One electron on the bare nuclei of C₃H₃F (SMILES C=C=CF)

The 7 nuclei of C₃H₃F are fixed by this idealized Z-matrix, in bohr and degrees:
C1
C2 C1 2.45
C3 C2 2.45 C1 180
F4 C3 2.55 C2 122
H5 C1 2.05 C2 121 F4 0
H6 C1 2.05 C2 121 H5 180
H7 C3 2.05 C2 126 F4 180
One nonrelativistic electron in ℝ³ has H = −½Δ − Σ Zᵢ/rᵢ in atomic units. We enclose the deepest levels of this ion, C₃H₃F²⁹⁺.

Bounds are rounded outwards (lower ones down, upper ones up). Percentages come from the printed numbers.

Near a nucleus Z, the other 6 attract by Φ + U₁ + U₂ + …, where the multipole Uₗ has the angular mean square (Mₗrˡ)²/(2l+1), so M₁ is the field. Its 1s level should be near e = −Z²/2 − Φ. Distances are shown rounded, but all sums use them unrounded.
C1: Φ = 6/2.45 + 6/4.9 + 9/6.61 + 2×1/2.05 + 1/6.33 ≈ 6.168, so e ≈ −24.168. The fields, 1.0 from C2, 0.25 from C3, 0.24 from H5, 0.24 from H6 and 2 more, combine to M₁ = 1.22; M₂ = 0.489 and M₃ = 0.244.
C2: Φ = 2×6/2.45 + 9/4.37 + 2×1/3.92 + 1/4.01 ≈ 7.715, so e ≈ −25.715. The fields, 1.0 from C1, 1.0 from C3, 0.47 from F4, 0.065 from H5 and 2 more, combine to M₁ = 0.406; M₂ = 0.922 and M₃ = 0.021.
C3: Φ = 6/4.9 + 6/2.45 + 9/2.55 + 2×1/6.21 + 1/2.05 ≈ 8.013, so e ≈ −26.013. The fields, 1.4 from F4, 1.0 from C2, 0.25 from C1, 0.24 from H7 and 2 more, combine to M₁ = 1.07; M₂ = 0.672 and M₃ = 0.361.
F4: Φ = 6/6.61 + 6/4.37 + 6/2.55 + 1/7.32 + 1/8.29 + 1/3.82 ≈ 5.151, so e ≈ −45.651. The fields, 0.92 from C3, 0.31 from C2, 0.14 from C1, 0.068 from H7 and 2 more, combine to M₁ = 1.41; M₂ = 0.435 and M₃ = 0.151.

Cutting space into disjoint balls and their exterior, with Neumann conditions, lowers every level. For a nucleus alone in a ball of radius d, the slopes of hydrogen's regular s and p solutions at Zd give floors, in units of Z²: F (d = 1.2) has its first two levels above −0.501×81 and −0.136×81; C (d = 0.9) has its first two levels above −0.504×36 and −0.183×36; H (d = 0.6) has no level under −2.557. In F4's ball the others attract by at most Σ Z/(distance − 1.2) ≈ 6/5.41 + 6/3.17 + 6/1.35 + 1/6.12 + 1/7.09 + 1/2.62, which rounds up to 8.2. The exterior's potential is harmonic, so it is lowest on some ball's surface. For each ball, here are that attraction, the floors under its first two levels, and the floor under the potential on its surface.
ball | others | first | second | surface
C1 | 8.9 | −27.1 | −15.5 | −15.6
C2 | 11.4 | −29.6 | −18.0 | −18.1
C3 | 12.1 | −30.3 | −18.7 | −18.8
F4 | 8.2 | −48.8 | −19.3 | −15.7
H7 (the worst H) | 10.1 | −12.7 | – | −11.8
So at most 4 levels lie under ρ = −19.3, set by F4's second level, and the ground energy is at least −48.8, against −450 for the united atom.

With that count, Temple's lower bound lies about σ²/(−19.3 − e) under the energy of a trial function with variance σ². A plain 1s has σ² ≈ M₁²/Z² + 9M₂²/2Z⁴ + 45M₃²/Z⁶. The factor 1 + Σ Uₗ(1/(lZ²) + r/((l+1)Z)), over l ≤ L, cancels those multipoles and gains about 9M₁²/4Z⁴ + 15M₂²/2Z⁶ + 525M₃²/8Z⁸.
C1: σ² ≈ 1.22²/36 + 0.489²/288 + 0.244²/1037 ≈ 0.042, and with every remainder bounded it is at most 0.043, costing 0.043/4.87 = 0.0088. Polarizing gains 0.0026 + 3.8×10⁻⁵ + 2.3×10⁻⁶, and leaves σ² ≤ 0.0013, 0.00018, 9.1×10⁻⁵ for L = 1, 2, 3.
C2: σ² ≈ 0.406²/36 + 0.922²/288 + 0.021²/1037 ≈ 0.0075, and with every remainder bounded it is at most 0.0077, costing 0.0077/6.42 = 0.0012. Polarizing gains 0.00029 + 0.00014 + 1.7×10⁻⁸, and leaves σ² ≤ 0.0031, 2.9×10⁻⁵, 2.8×10⁻⁵ for L = 1, 2, 3.
C3: σ² ≈ 1.07²/36 + 0.672²/288 + 0.361²/1037 ≈ 0.033, and with every remainder bounded it is at most 0.034, costing 0.034/6.71 = 0.0051. Polarizing gains 0.0020 + 7.3×10⁻⁵ + 5.1×10⁻⁶, and leaves σ² ≤ 0.0019, 0.00024, 6.1×10⁻⁵ for L = 1, 2, 3.
F4: σ² ≈ 1.41²/81 + 0.435²/1458 + 0.151²/11810 ≈ 0.025, and with every remainder bounded it is at most 0.025, costing 0.025/26.4 = 0.00095. Polarizing gains 0.00068 + 2.7×10⁻⁶ + 3.5×10⁻⁸, and leaves σ² ≤ 0.00017, 6.2×10⁻⁶, 3.7×10⁻⁶ for L = 1, 2, 3.

Lehmann's method treats the 4 functions together: if (H−λ)(H−ρ) is negative on the span of m of them, m levels lie between λ and ρ. Terms between sites are bounded by Cauchy–Schwarz. This and Ritz's upper bounds take 0.3 s of interval arithmetic. The table has each level's enclosure without polarization, its widths before rounding as L grows, and the best enclosure.
level | near | L=0 | widths at L=1, 2, 3 | best | width/Φ
1 | F4 | [−45.65164, −45.65070] | 6×10⁻⁶, 2×10⁻⁷, 1×10⁻⁷ | [−45.6513841, −45.6513839] | 4×10⁻⁶%
2 | C3 | [−26.0179, −26.0127] | 0.0003, 4×10⁻⁵, 2×10⁻⁵ | [−26.01485, −26.01483] | 0.0002%
3 | C2 | [−25.7163, −25.7150] | 0.0005, 1×10⁻⁵, 1×10⁻⁵ | [−25.71546, −25.71544] | 0.0003%
4 | C1 | [−24.1767, −24.1677] | 0.0003, 4×10⁻⁵, 2×10⁻⁵ | [−24.17043, −24.17040] | 0.0005%

The C levels spread over at least 1.84, from C3 up to C1. To more digits C1's e is in [−24.1677429, −24.1677428], so level 4 lies between 0.00265 and 0.00269 below it. The balls' −48.8 was 6.9% too low.